Sharing the field among bonds: the XYZ model in a field on an infinite decorated chain of three sites per cell

Each site has a spin ½ with Pauli matrices X, Y, Z, and a string is a product of these. H is the sum of h over all shifts of the site numbers by multiples of 3. Enclose the ground-state energy per cell, e₀, for
  (a) h = −4X₁X₂ − 4X₁X₃ + Y₁Y₃ + Z₁Z₃ − 3X₃X₆ − Y₃Y₆ + 2Z₃Z₆ − 6Z₁ − 8Z₂ − 8Z₃
  (b) h = −2X₁X₂ + Y₁Y₂ + 4X₁X₃ + Y₁Y₃ − 2X₃X₆ + Z₃Z₆ − 8Z₁ − 2Z₂ − 2Z₃
  (c) h = 3X₁X₂ − Y₁Y₂ + 2Z₁Z₂ − 5X₁X₃ − Y₁Y₃ − Z₁Z₃ − 2X₃X₆ − Y₃Y₆ + 2Z₃Z₆ − 6Z₁ − 6Z₂ − 8Z₃

Bounds are rounded outwards (lower ones down, upper ones up). Percentages come from the rounded numbers as printed.

(a) Giving each term its own lowest eigenvalue, e₀ ≥ −38. On one bond, ZZ = q = ±1 is conserved, so YY = −qXX and the second Z is q times the first. That leaves two anticommuting strings, so xXX + yYY + zZZ with fields −b and −b′ has the lowest level qz − √((x − qy)² + (b + qb′)²), listed below for q = 1 and then −1. Each site's field may be divided among its bonds so as to raise the total. Split h, up to shifts, into the left sides of
  −4X₁X₂ − 8Z₂ ≥ min(−√(4² + 8²), −√(4² + 8²)) = −4√5
  −4X₁X₃ + Y₁Y₃ + Z₁Z₃ − 6Z₁ − (1/2)Z₃ ≥ min(1 − √(5² + (13/2)²), −1 − √(3² + (11/2)²)) = −1 − √157/2
  −3X₃X₆ − Y₃Y₆ + 2Z₃Z₆ − 4Z₃ − (7/2)Z₆ ≥ min(2 − √(2² + (15/2)²), −2 − √(4² + (1/2)²)) = −2 − √65/2
So e₀ ≥ −3 − 4√5 − √65/2 − √157/2 ≥ −22.2404.

For an upper bound, take the state (unnormalized, with Z = 1 on ↑), repeated every three sites:
  5|↑↑↑⟩ − 2|↑↑↓⟩ − |↓↑↑⟩ + |↓↑↓⟩ + |↓↓↑⟩ on sites 1, 2 and 3, with ⟨Z₁⟩ = 13/16, ⟨Z₂⟩ = 15/16, ⟨X₃⟩ = −11/16, ⟨Y₃⟩ = 0, ⟨Z₃⟩ = 11/16, ⟨X₁X₂⟩ = 5/16, ⟨X₁X₃⟩ = 7/16, ⟨Y₁Y₃⟩ = −3/16, ⟨Z₁Z₃⟩ = 5/8
A term's mean is the product of its parts' means in the blocks. This gives ⟨h⟩ = −4·(5/16) − 4·(7/16) − 3/16 + 5/8 − 3·(−11/16)·(−11/16) + 2·(11/16)·(11/16) − 6·(13/16) − 8·(15/16) − 8·(11/16) = −5353/256 ≤ −20.9101.

Hence −22.2404 ≤ e₀ ≤ −20.9101, a gap of 6.4% of the trial energy's depth below the spectrum's mean (at 0). A ring of 12 sites gives −21.289 (uncertified).

(b) Term by term, e₀ ≥ −23. Split h, up to shifts, into the left sides of
  −2X₁X₂ + Y₁Y₂ − (3/2)Z₁ − 2Z₂ ≥ min(−√(3² + (7/2)²), −√(1² + (1/2)²)) = −√85/2
  4X₁X₃ + Y₁Y₃ − (13/2)Z₁ − (1/2)Z₃ ≥ min(−√(3² + 7²), −√(5² + 6²)) = −√61
  −2X₃X₆ + Z₃Z₆ − Z₃ − (1/2)Z₆ ≥ min(1 − √(2² + (3/2)²), −1 − √(2² + (1/2)²)) = −1 − √17/2
So e₀ ≥ −1 − √17/2 − √61 − √85/2 ≥ −15.4816.

For an upper bound, take the state, repeated every three sites:
  5|↑↑↑⟩ + 4|↑↑↓⟩ − |↑↓↑⟩ − |↑↓↓⟩ − |↓↑↑⟩ − |↓↑↓⟩ + |↓↓↑⟩ + |↓↓↓⟩ on sites 1, 2 and 3, with ⟨Z₁⟩ = ⟨Z₂⟩ = 39/47, ⟨X₃⟩ = 46/47, ⟨Z₃⟩ = 9/47, ⟨X₁X₂⟩ = 22/47, ⟨X₁X₃⟩ = −22/47, ⟨Y₁Y₂⟩ = −14/47, ⟨Y₁Y₃⟩ = 2/47
This gives ⟨h⟩ = −2·(22/47) − 14/47 + 4·(−22/47) + 2/47 − 2·(46/47)·(46/47) + (9/47)·(9/47) − 8·(39/47) − 2·(39/47) − 2·(9/47) ≤ −13.6238.

Hence −15.4816 ≤ e₀ ≤ −13.6238, a gap of 14% of the trial energy's depth below the spectrum's mean (at 0). A ring of 12 sites gives −13.798.

(c) Term by term, e₀ ≥ −38. Split h, up to shifts, into the left sides of
  3X₁X₂ − Y₁Y₂ + 2Z₁Z₂ − 2Z₁ − 6Z₂ ≥ min(2 − √(4² + 8²), −2 − √(2² + 4²)) = 2 − 4√5
  −5X₁X₃ − Y₁Y₃ − Z₁Z₃ − 4Z₁ − Z₃ ≥ min(−1 − √(4² + 5²), 1 − √(6² + 3²)) = −1 − √41
  −2X₃X₆ − Y₃Y₆ + 2Z₃Z₆ − 3Z₃ − 4Z₆ ≥ min(2 − √(1² + 7²), −2 − √(3² + 1²)) = −2 − √10
So e₀ ≥ −1 − 4√5 − √10 − √41 ≥ −19.5097.

For an upper bound, start from the state with Z₁ = Z₂ = Z₃ = 1, repeated every three sites. With c = cos θ and s = sin θ, U = exp(iθG/2) has U†PU = cP + i·sPG if P anticommutes with G. Apply U, with all its repeats, in turn for
  G = X₁Y₃, c₁ = 12/13, s₁ = −5/13
  G = X₁Y₂, c₂ = 24/25, s₂ = 7/25
Only products of the fixed strings have nonzero means in the starting state, so ⟨X₁X₂⟩ = −s₂ = −7/25, ⟨Y₁Y₂⟩ = c₁s₂ = 84/325, ⟨Z₁Z₂⟩ = ⟨Z₃⟩ = c₁ = 12/13, ⟨X₁X₃⟩ = −s₁ = 5/13, ⟨Y₁Y₃⟩ = s₁c₂ = −24/65, ⟨Z₁Z₃⟩ = ⟨Z₂⟩ = c₂ = 24/25, ⟨X₃X₆⟩ = ⟨Y₃Y₆⟩ = 0, ⟨Z₃Z₆⟩ = c₁² = 144/169, ⟨Z₁⟩ = c₁c₂ = 288/325. This gives ⟨h⟩ = 3·(−7/25) − 84/325 + 2·(12/13) − 5·(5/13) + 24/65 − 24/25 + 2·(144/169) − 6·(288/325) − 6·(24/25) − 8·(12/13) ≤ −18.5235.

Hence −19.5097 ≤ e₀ ≤ −18.5235, a gap of 5.3% of the trial energy's depth below the spectrum's mean (at 0). A ring of 12 sites gives −18.727.